A moment bootstrap for the spinless t–V model on the face-centred cubic lattice at n = 1/2

Spinless fermions move on an infinite three-dimensional lattice. The bond vectors, in the lattice basis, are (1,0,0), (0,1,0), (0,0,1), (1,0,−1), (1,−1,0), (0,1,−1). Each site has twelve bonds.

  H = Σ_bonds [−t T_ij + V q_i q_j],

with T_ij = c†_i c_j + h.c. and q_i = n_i − ½. Here t = 1 and V = 1.5. There are n = 1/2 fermions per site, and e is the ground-state energy per site. Which families of operators raise the lower bound on e most?

Bounds on e are rounded outwards (lower ones down, upper ones up), and a tiny safety margin can shift even round values. Gaps and percentages come from the rounded bounds.

For any operators O_a, the matrix ⟨O_a† O_b⟩ is positive semidefinite. The expectation values (moments) of a ground state averaged over the symmetries of H obey this. So the least energy of all symmetric moments that do, and that have the given density, is a lower bound, which a sum of squares certifies. Sites are named by position, so 100 is the site at (1,0,0). The equation of motion
  [c(111), H] = −[c(011) + c(012) + c(021) + c(101) + c(102) + c(110) + c(112) + c(120) + c(121) + c(201) + c(210) + c(211)] + 1.5 [q(011) + q(012) + q(021) + q(101) + q(102) + q(110) + q(112) + q(120) + q(121) + q(201) + q(210) + q(211)] c(111)
suggests which O to try.

Positive density matrices on single bonds, kept throughout, give e ≥ −8.2501. At that optimum the amplitudes g = ⟨c†_i c_j⟩ around a site have Σg² = 12 × 0.500² ≈ 3.000, above Pauli's limit ⟨n⟩(1 − ⟨n⟩) = 0.500 × 0.500 ≈ 0.250. Operators are taken from windows: those of radius 0 to 2, counted in bonds, around the site 000 hold 1, 13 and 55 sites. Taking as O every c_i and c†_i in the largest window gives −3.6852. With windows of radius 0, 1 and 2 this bound is −8.2501, −3.9821 and −3.6852.

Upper bounds come from trial states. Uncorrelated sites, filled at random, have energy 0. A Hartree–Fock state with about equal densities on all sites gives e ≤ −1.4135. Separate rods holding 11/18 of the bonds, in matrix-product states of bond dimension 50, give e ≤ −1.1530. A gap is the distance from a lower bound to −1.4135, relative to the energy 1.4135 gained over the uncorrelated sites.

Each round now tries every remaining family and keeps the best. One-site operators fill the window of radius 2, and the others that of radius 1, which has 36 bonds. Here a pair i, j is a bond; a triple i, j, k is any three connected sites; l is two bonds from i. Adjoints are included. The 7-site ρ is the density matrix of the sites 001 002 010 011 100 101 110. Each entry is the rise of the rounded lower bound, in percent of the distance 2.2717 from −3.6852 to the upper bound, and 0 stands for anything under 0.05.
family | new moments at first | round 1 | round 2 | round 3
{n_i, c†_i c_j} | 57 | 74.3 | 3.1 | kept
c_i c_j | 15 | 55.9 | 0 | 0
q_i c_j | 78 | 82.0 | kept | kept
c_i c_j c_k | 242 | 66.0 | 0 | 0
c†_i c_l | 43 | 0 | 0 | 0.1
c_i c_l | 29 | 0 | 0 | 0
7-site ρ | 260 | 74.2 | 1.1 | 0
Most of what 7-site ρ offered in round 1 is also supplied by q_i c_j. Most of what {n_i, c†_i c_j} offered in round 1 is also supplied by q_i c_j.

In the ladder each row adds to those above it. The last columns are some uncertified means at one optimum. Sums and limits use their unrounded values.
added | moments | largest matrix | seconds for this solve alone | lower bound | gap | T_ij | q_i q_j | Σg² | Pauli's limit
bonds only | 3 | 2 | <0.1 | −8.2501 | 484% | 1.000 | −0.250 | 3.000 | 0.250
c_i | 17 | 55 | <0.1 | −3.6852 | 161% | 0.239 | −0.250 | 0.172 | 0.250
q_i c_j | 95 | 127 | 0.5 | −1.8227 | 29% | 0.221 | −0.055 | 0.146 | 0.250
{n_i, c†_i c_j} | 142 | 128 | 0.8 | −1.7519 | 24% | 0.224 | −0.045 | 0.150 | 0.250
c†_i c_l | 199 | 212 | 2 | −1.7495 | 24% | 0.223 | −0.045 | 0.150 | 0.250
all the others at once | 541 | 212 | 3 | −1.7492 | 24% | 0.223 | −0.045 | 0.150 | 0.250

From the bound −1.7495 after round 3, leaving out c_i costs 0.2230; q_i c_j costs 0.1249; {n_i, c†_i c_j} costs 0.0732; c†_i c_l costs 0.0024.

The gap 0.3357 of the best bound splits among the terms of H by the difference of their uncertified means:
term | coefficient per site | mean in the bound | in the best trial state | part of the gap
T_ij | −6 | 0.2234 | 0.2178 | 0.034
q_i q_j | 9 | −0.0455 | −0.0119 | 0.302

Result: −1.7492 ≤ e ≤ −1.4135, a gap of 24%.